At which order in the interaction does each density-matrix bound fail? Hydrazine (H₂NNH₂), (6e, 6o)

The model geometry is C2, with these bond lengths in Å: N1–N2 1.40; N1–H1, N2–H3 1.02; N1–H2, N2–H4 1.01. Angles: H1–N1–N2 114°, H2–N1–N2 110°. Dihedrals: H1–N1–N2–H3 −32°, H2–N1–N2–H3 91°. H is the Coulomb Hamiltonian of 6 electrons in the 6 active orbitals of a ¹A CASSCF/cc-pVDZ solution, with 6 inner orbitals (3 a, 3 b) kept full. The orbitals listed are the canonical Hartree–Fock orbitals of this H. This finite model is defined by its integrals in double precision, and its lower bounds say nothing about the continuum.

Orbitals (C2 labels; main atomic weights):
1 (a): σ(N1–N2); N 2p 73%, N 2s 17%
2 (b): mixed; N 2p 54%, H2/H4 1s 33%
3 (a): σ(N–N, N–H); N 2p 65%, H2/H4 1s 33%
4 (b): σ*(N1–N2); N 2p 46%, N 2s 33%
5 (a): σ*(N1–H2, N2–H4); H2/H4 1s 52%, N 2p 31%
6 (b): σ*(N–N, N–H); N 2p 49%, H2/H4 1s 45%

The determinant Φ with occupations |222000⟩ lies at −111.1849 hartree. E is H's lowest singlet eigenvalue, in millihartree (mEh) from there, and −E will be called the correlation energy. Now let F be Φ's Fock operator and H(λ) = F + λ(H − F), with integrals again in double precision. E(λ) is its lowest singlet eigenvalue minus ⟨Φ|H(λ)|Φ⟩. How do the lower bounds on E(λ)/λ² depend on λ?

Energy bounds are rounded outwards (lower ones down, upper ones up). The gaps and percentages that follow come from the printed numbers.

⟨H⟩ is linear in the one- and two-electron density matrices (the moments), so its minimum under conditions that every state obeys is a lower bound, here certified in interval arithmetic. The minimizing moments are called the optimum. With annihilators a, occupations n = a†a and their total N, ⟨B†B⟩ ≥ 0 for any linear combination B of monomials aa (D), a†a† (Q) or a†a (G). For aaa (T1) or a†aa (T2), the three-electron terms cancel in ⟨B†B + BB†⟩ ≥ 0. The moments are spin-invariant, and obey the sum rules ⟨X(N − 6)⟩ = ⟨XS_z⟩ = 0 for X = 1 or a†a.

The orbital energies are −798, −782, −595, 697, 785, 787 mEh. As λ → 0, E/λ² tends to the MP2 energy. In it, moving electrons i,j → a,b gives −c(x² + y² − xy)/Δ, with the repulsion integrals x = (i,a|j,b) and y = (i,b|j,a), the rise Δ in orbital energies, and c = 1, 2 or 4 orderings of the indices. The largest terms are:
2,3 → 5,6: (2,5|3,6) = 85 and (2,6|3,5) = 73, so −4×(85² + 73² − 85×73)/2949 = −8.6
1,1 → 4,4: (1,4|1,4) = 155, so −155²/2990 = −8.0
1,3 → 4,6: (1,4|3,6) = −80 and (1,6|3,4) = −35, so −4×(80² + 35² − 80×35)/2877 = −6.7
1,2 → 4,5: (1,4|2,5) = −77 and (1,5|2,4) = −38, so −4×(77² + 38² − 77×38)/3062 = −5.8
3,3 → 6,6: (3,6|3,6) = 101, so −101²/2764 = −3.7
3,3 → 5,5: (3,5|3,5) = 85, so −85²/2760 = −2.6
2,2 → 5,5: (2,5|2,5) = 90, so −90²/3134 = −2.6
From unrounded integrals, all terms add up to −49.13 (uncertified).

Bounds on E/λ², from above by the numerically exact full-CI state Ψ, with each gap as a share of that correlation energy. Pauli caps each spin orbital at one electron, and – was not solved.
λ | weight of Φ | upper | D+Pauli | DQ | DG | DQG | DQG+T1 | DQG+T1+T2
1/32 | 0.99998 | −49.5511 | −34788 (70106%) | −166.0 (235%) | −52.35 (5.6%) | −51.227 (3.4%) | −49.6378 (0.17%) | –
1/16 | 0.99993 | −49.9750 | −17703 (35324%) | −166.7 (234%) | −52.81 (5.7%) | −51.674 (3.4%) | −50.0595 (0.17%) | –
1/8 | 0.9997 | −50.8458 | −9168 (17931%) | −168.0 (230%) | −53.75 (5.7%) | −52.595 (3.4%) | −50.9279 (0.16%) | −50.8461 (0.00059%)
1/4 | 0.9988 | −52.6866 | −4913 (9225%) | −171.0 (225%) | −55.74 (5.8%) | −54.551 (3.5%) | −52.7736 (0.17%) | −52.6876 (0.0019%)
1/2 | 0.9944 | −56.8258 | −2800 (4827%) | −177.6 (213%) | −60.25 (6.0%) | −59.00 (3.8%) | −56.9747 (0.26%) | −56.8335 (0.014%)
1 | 0.968 | −67.6509 | −1747 (2482%) | −196.5 (190%) | −72.28 (6.8%) | −70.80 (4.7%) | −68.187 (0.79%) | −67.7264 (0.11%)
2 | 0.655 | −114.950 | −1216 (958%) | −943 (720%) | −123.88 (7.8%) | −122.49 (6.6%) | −117.75 (2.4%) | −115.975 (0.89%)
−1/2 | 0.9968 | −43.3353 | −3032 (6897%) | −165.3 (281%) | −45.74 (5.5%) | −44.808 (3.4%) | −43.5115 (0.41%) | −43.3365 (0.0028%)
−1 | 0.990 | −38.7848 | −1821 (4595%) | −170.9 (341%) | −41.00 (5.7%) | −40.215 (3.7%) | −39.086 (0.78%) | −38.7900 (0.013%)
seconds at λ = 1 | – | – | 0.02 | 0.04 | 0.07 | 0.09 | 0.1 | 0.6

If a gap in E goes as λᵖ, then doubling λ multiplies the gap in E/λ² by 2ᵖ⁻².
conditions | λ | p
D+Pauli | 1/32 to 1/16 | 2 + log₂(17653.025/34738.4489) = 1.0
DQ | 1/32 to 1/16 | 2 + log₂(116.725/116.4489) = 2.0
DG | 1/32 to 1/16 | 2 + log₂(2.835/2.7989) = 2.0
DQG | 1/32 to 1/16 | 2 + log₂(1.699/1.6759) = 2.0
DQG+T1 | 1/32 to 1/16 | 2 + log₂(0.0845/0.0867) = 2.0
DQG+T1+T2 | 1/2 to 1 | 2 + log₂(0.0755/0.0077) = 5.3
To judge by these couplings: D+Pauli fails already at first order; DQ, DG, DQG and DQG+T1 get the second-order (MP2) term wrong; DQG+T1+T2 has an error that falls much faster than λ².

An eigenvalue is the least value of a condition's mean square over B with coefficients of norm 1. These are uncertified, like the moments below (– if above −10⁻⁵).
λ | 1/8 | 1/4 | 1/2 | 1 | 2 | −1/2 | −1
G at the DQ optimum | −0.0028 | −0.011 | −0.047 | −0.20 | −2.0 | −0.058 | −0.22
T1 at the DQG optimum | −0.00004 | −0.00014 | −0.00047 | −0.0023 | −0.028 | −0.00049 | −0.0013
T2 at the DQG optimum | −0.00008 | −0.00028 | −0.00094 | −0.0039 | −0.039 | −0.00080 | −0.0020

At λ = 1/4, the DQ optimum violates G, for example on orbitals 2 [mixed] and 3 [σ(N–N, N–H)]. Take B₁ = a†₃↑a₂↓ and B₂ = a†₂↑a₃↓.
rounded mean of | Ψ | DQ
B₁†B₁ = n₂↓(1−n₃↑) = n₂↓ − n₂↓n₃↑ | 0.0003 | −0.0003
B₂†B₂ = (1−n₂↑)n₃↓ = n₃↓ − n₂↑n₃↓ | 0.0002 | −0.0003
B₁†B₂ = a†₂↓a₃↑a†₂↑a₃↓ = −a†₂↑a†₂↓a₃↓a₃↑ | −0.0001 | −0.0009
The last column's −0.0003 for B₁ is already impossible, and the cross term makes it worse. For B = B₁ + B₂, ⟨B†B⟩ = −0.0003 − 0.0003 − 2×0.0009 = −0.0024, against 0.0003 in Ψ.

At λ = 1/4, the DQG optimum violates T1, for example on orbitals 2 [mixed], 3 [σ(N–N, N–H)] and 6 [σ*(N–N, N–H)]. For B = a₆↓a₃↑a₂↑ (braces are anticommutators), {B†, B} = n₂↑n₃↑n₆↓ + (1−n₂↑)(1−n₃↑)(1−n₆↓) = 1 − n₂↑ − n₃↑ − n₆↓ + n₂↑n₃↑ + n₂↑n₆↓ + n₃↑n₆↓ has the mean 0.00011 in Ψ, but −0.00005 in that optimum.

At λ = 1/4, the DQG optimum violates T2, for example on orbitals 2 [mixed], 3 [σ(N–N, N–H)], 5 [σ*(N1–H2, N2–H4)] and 6 [σ*(N–N, N–H)]. Take B₁ = a†₅↓a₆↑a₃↓ and B₂ = a†₆↓a₆↑a₂↓.
rounded mean of | Ψ | DQG
{B₁†, B₁} = n₃↓(1−n₅↓)n₆↑ + (1−n₃↓)n₅↓(1−n₆↑) = n₅↓ − n₃↓n₅↓ + n₃↓n₆↑ − n₅↓n₆↑ | 0.000249 | 0.000123
{B₂†, B₂} = n₂↓n₆↑(1−n₆↓) + (1−n₂↓)(1−n₆↑)n₆↓ | 0.000221 | 0.000012
{B₁†, B₂} = −[n₆↑ + (1−n₆↑)]a†₃↓a†₆↓a₅↓a₂↓ = −a†₃↓a†₆↓a₅↓a₂↓ | 0.000118 | 0.000106
In the last column the cross term's size exceeds the Cauchy–Schwarz limit √(0.000123×0.000012) = 0.000038. For B = B₁ − B₂, ⟨B†B + BB†⟩ = 0.000123 + 0.000012 − 2×0.000106 = −0.000077, against 0.000234 in Ψ.

At λ = 2, the DQ optimum violates G, for example on orbitals 4 [σ*(N1–N2)] and 5 [σ*(N1–H2, N2–H4)]. Take B₁ = a†₄↑a₅↑ and B₂ = a†₅↓a₄↓.
rounded mean of | Ψ | DQ
B₁†B₁ = (1−n₄↑)n₅↑ = n₅↑ − n₄↑n₅↑ | 0.103 | −0.022
B₂†B₂ = n₄↓(1−n₅↓) = n₄↓ − n₄↓n₅↓ | 0.129 | −0.022
B₁†B₂ = a†₅↑a₄↑a†₅↓a₄↓ = a†₅↑a†₅↓a₄↓a₄↑ | 0.015 | −0.578
The last column's −0.022 for B₁ is already impossible, and the cross term makes it worse. For B = B₁ + B₂, ⟨B†B⟩ = −0.022 − 0.022 − 2×0.578 = −1.200, against 0.262 in Ψ.

At λ = −1, the DG optimum violates Q, for example on orbitals 1 [σ(N1–N2)], 3 [σ(N–N, N–H)] and 4 [σ*(N1–N2)]. Take B₁ = a†₄↑a†₄↓, B₂ = a†₁↑a†₁↓ and B₃ = a†₃↑a†₃↓.
rounded mean of | Ψ | DG
B₁†B₁ = (1−n₄↑)(1−n₄↓) = 1 − n₄↑ − n₄↓ + n₄↑n₄↓ | 0.9940 | 0.9953
B₂†B₂ = (1−n₁↑)(1−n₁↓) = 1 − n₁↑ − n₁↓ + n₁↑n₁↓ | 0.0019 | 0.0022
B₃†B₃ = (1−n₃↑)(1−n₃↓) = 1 − n₃↑ − n₃↓ + n₃↑n₃↓ | 0.0016 | 0.0019
B₁†B₂ = a₄↓a₄↑a†₁↑a†₁↓ = a†₁↑a†₁↓a₄↓a₄↑ | 0.0404 | 0.0472
B₁†B₃ = a₄↓a₄↑a†₃↑a†₃↓ = a†₃↑a†₃↓a₄↓a₄↑ | 0.0134 | 0.0148
B₂†B₃ = a₁↓a₁↑a†₃↑a†₃↓ = a†₃↑a†₃↓a₁↓a₁↑ | 0.0010 | −0.0006
For B = B₁ − 14B₂ − 8B₃, the last column gives ⟨B†B⟩ = 0.9953 + 196×0.0022 + 64×0.0019 − 28×0.0472 − 16×0.0148 − 224×0.0006 = −0.1447, against 0.3472 in Ψ.

The DQ gap is 28 times the DG gap with repulsion (λ = 1), and 60 times it with attraction (λ = −1).